Effective mass along ∇x from the ground state's density, in a square lattice with plane group p4

In the infinite continuum, H = −∇² + (∇²√ρ)/√ρ has ground state √ρ, where

ρ = 1 − 0.2 C₁ + 0.1 C₂
C₁ = cos 2x + cos 2y
C₂ = cos(2x + y) + cos(x − 2y)

For small k along ∇x the lowest band is φ|k|². Bound φ = m/m*, which is also a mean-field condensate's superfluid fraction at this density.

Bounds are rounded outwards (lower ones down, upper ones up). Percentages come from the printed numbers.

For periodic u, the state √ρ exp(iκ(x + u)) has energy κ²J, where J = ⟨ρ|∇(x + u)|²⟩ is a mean over the cell. The best u is exact to order κ², so φ = min J. Subdivision and a term-by-term estimate prove 0.4 ≤ ρ ≤ 1.46, so φ ≥ 0.4. By Cauchy–Schwarz, any conserved current also gives a lower bound. A uniform one gives φ ≥ 1/⟨1/ρ⟩ ≥ 0.94, and straight streamlines (Leggett) the mean of each line's harmonic mean, φ ≥ 0.96. At fixed x, ρ averages to 1 − 0.2 cos 2x, so the best u(x) gives the harmonic mean of that, φ ≤ 0.980.

Any u has a residual r = ∇·ρ∇(x + u), and correcting it would lower J by exactly ⟨r (−∇·ρ∇)⁻¹ r⟩. Replacing ρ there by its extremes puts the minimum between J − R/0.4 and J − R/1.46, where R = ⟨r (−∇²)⁻¹ r⟩. These 18 waves are needed, with −∇²f = tf:

wave | t | mean square
f₁ = sin 2x | 4 | 1/2
f₂ = sin(2x + y) | 5 | 1/2
f₃ = sin(x − 2y) | 5 | 1/2
f₄ = sin x | 1 | 1/2
f₅ = sin y | 1 | 1/2
f₆ = sin(2x − y) | 5 | 1/2
f₇ = sin(x + 2y) | 5 | 1/2
f₈ = sin(2x + 2y) | 8 | 1/2
f₉ = sin(2x − 2y) | 8 | 1/2
f₁₀ = sin(3x − y) | 10 | 1/2
f₁₁ = sin(x + 3y) | 10 | 1/2
f₁₂ = sin(3x − 2y) | 13 | 1/2
f₁₃ = sin(2x + 3y) | 13 | 1/2
f₁₄ = sin 4x | 16 | 1/2
f₁₅ = sin(4x + y) | 17 | 1/2
f₁₆ = sin(x − 4y) | 17 | 1/2
f₁₇ = sin(4x + 2y) | 20 | 1/2
f₁₈ = sin(2x − 4y) | 20 | 1/2

∇x·∇C₁ = −2 f₁ and ∇x·∇C₂ = −2 f₂ − f₃. So u = 0 has r = 0.4 f₁ − 0.2 f₂ − 0.1 f₃ and R = 0.4²×(1/2)/4 + 0.2²×(1/2)/5 + 0.1²×(1/2)/5 ≈ 0.02500, giving 0.937 ≤ φ ≤ 0.983, which gains nothing from below. Next vary u in f₁, f₂ and f₃.

−∇·(C₁∇f₁) = 2 f₈ + 2 f₉ + 4 f₁₄
−∇·(C₂∇f₁) = f₇ + 3 f₁₂ + 4 f₁₅
−∇·(C₁∇f₂) = (1/2) f₅ + (3/2) f₆ + (7/2) f₁₃ + (9/2) f₁₅
−∇·(C₂∇f₂) = (5/2) f₁₀ + (5/2) f₁₁ + 5 f₁₇
−∇·(C₁∇f₃) = (1/2) f₄ − (3/2) f₇ + (7/2) f₁₂ + (9/2) f₁₆
−∇·(C₂∇f₃) = (5/2) f₁₀ − (5/2) f₁₁ + 5 f₁₈

With coefficients c₁, c₂ and c₃, J = 1 − 0.4 c₁ + 0.2 c₂ + 0.1 c₃ + 2 c₁² + 2.5 c₂² + 2.5 c₃². Near its minimum, u = 0.1 f₁ − 0.04 f₂ − 0.02 f₃ has J ≈ 0.97500 and
r = −0.002 f₄ − 0.004 f₅ − 0.012 f₆ − 0.004 f₇ + 0.04 f₈ + 0.04 f₉ + 0.015 f₁₀ + 0.005 f₁₁ − 0.044 f₁₂ − 0.028 f₁₃ + 0.08 f₁₄ − 0.076 f₁₅ − 0.018 f₁₆ + 0.02 f₁₇ + 0.01 f₁₈.
Then R ≈ 0.000735 (its largest parts being 27% from f₁₄, 23% from f₁₅ and 14% from f₈), so 0.9731 ≤ φ ≤ 0.9745. The best u has the symmetry of ∇x·∇ρ, and all such waves up to a cutoff give:

symmetrized waves in u | J ≤ | φ ≥ | φ ≤ | width/(1 − φ) | time
10 with t ≤ 5 | 0.9750 | 0.9731 | 0.9745 | 5.4% | 1 ms
22 with t ≤ 13 | 0.97465 | 0.97357 | 0.97436 | 3.1% | 1 ms
50 with t ≤ 32 | 0.974174 | 0.974145 | 0.974166 | 0.081% | 2 ms
112 with t ≤ 72 | 0.97415959 | 0.97415931 | 0.97415952 | 0.00081% | 2 ms

So 1.02652592 ≤ m*/m ≤ 1.02652615. Second order in ρ − 1 gives 1 − 0.02500, which is provably too high, by about 3.3% of 1 − φ.

Changing the modulation gives:

ρ | second order | certified φ
1 − 0.1 C₁ + 0.05 C₂ | 0.9938 | [0.9937, 0.9938]
1 + 0.1 C₂ | 0.9950 | [0.9949, 0.9950]
1 − 0.2 C₁ | 0.9800 | [0.9795, 0.9796]